Ground-state phase diagram of the Ising model on the chain

The infinite chain has a site at every integer x, and R is the distance between two sites. Each site has a spin σ = ±1, and H = Σ J σᵢσⱼ, counting each pair once, with couplings labelled by symmetry class.

class | R² | example | pairs per site
1 | 1 | 0 to 1 | 1
5 | 25 | −4 to 1 | 1

Bound the ground-state energy per site, E₀, for all real J₁ and J₅.

With spatial averages C = ⟨σᵢσⱼ⟩, the energy per site is E = J₁C₁ + J₅C₅. An inequality that holds in every state of a small cluster can be averaged over all the cluster's symmetry images. That makes it a linear constraint on these moments in any configuration, periodic or not. Below, a, b, c, … are the values on a cluster's sites, in order, and brackets give the classes of their pairs.

On the straight row a at 3, b at 2, c at 1, d at 0, e at −1, f at −2 [ab, bc, cd, de, ef in class 1; fa in 5], one of a = b, b = c, c = d, d = e, e = f, f ≠ a must fail. Their failure rates obey 5(1 − C₁)/2 + (1 + C₅)/2 ≥ 1, or L₁ = 4 − 5C₁ + C₅ ≥ 0.
On the straight row a at 3, b at −2, c at −1, d at 0, e at 1, f at 2 [bc, cd, de, ef, fa in 1; ab in 5], one of a = b, b ≠ c, c ≠ d, d ≠ e, e ≠ f, f ≠ a must fail. Their failure rates obey (1 − C₅)/2 + 5(1 + C₁)/2 ≥ 1, or L₂ = 4 + 5C₁ − C₅ ≥ 0.

These, with the obvious 1 + C₅ ≥ 0 and 1 − C₅ ≥ 0, enclose a polygon with 4 vertices. As E is linear, its least value at a vertex bounds E₀ from below.

vertex | k with Lₖ = 0 | C₁ | C₅ | E
I | 1 | 1 | 1 | J₁ + J₅
II | 2 | −1 | −1 | −J₁ − J₅
III | 2 | −3/5 | 1 | (5J₅ − 3J₁)/5
IV | 1 | 3/5 | −1 | (3J₁ − 5J₅)/5

Periodic structures realize these:
I: σ = +1 everywhere.
II: σ = −1 only where x ≡ 0 mod 2 (2-site cell).
III: σ = −1 only where x ≡ 0, 2 mod 5 (5-site cell).
IV: σ = −1 only where x ≡ 0, 1, 2, 3, 4 mod 10 (10-site cell).

As all 4 are realized, the bound is always exact. A realized vertex is a ground state wherever no adjacent vertex (in brackets) is lower:
I: J₁ ≤ 0 (III), J₁ + 5J₅ ≤ 0 (IV).
II: J₁ + 5J₅ ≥ 0 (III), J₁ ≥ 0 (IV).
III: J₁ ≥ 0 (I), J₁ + 5J₅ ≤ 0 (II).
IV: J₁ + 5J₅ ≥ 0 (I), J₁ ≤ 0 (II).

The last table starts from the box in which each moment has its own range, and admits the Lₖ by cluster size. It counts the region's vertices and those that a structure realizes. The searches whose results were kept took under 0.01 s, with candidate clusters and inequalities already listed.

inequalities | vertices | realized | relative area
none | 4 | 2 | 1.25
up to 6 sites | 4 | 4 | 1.00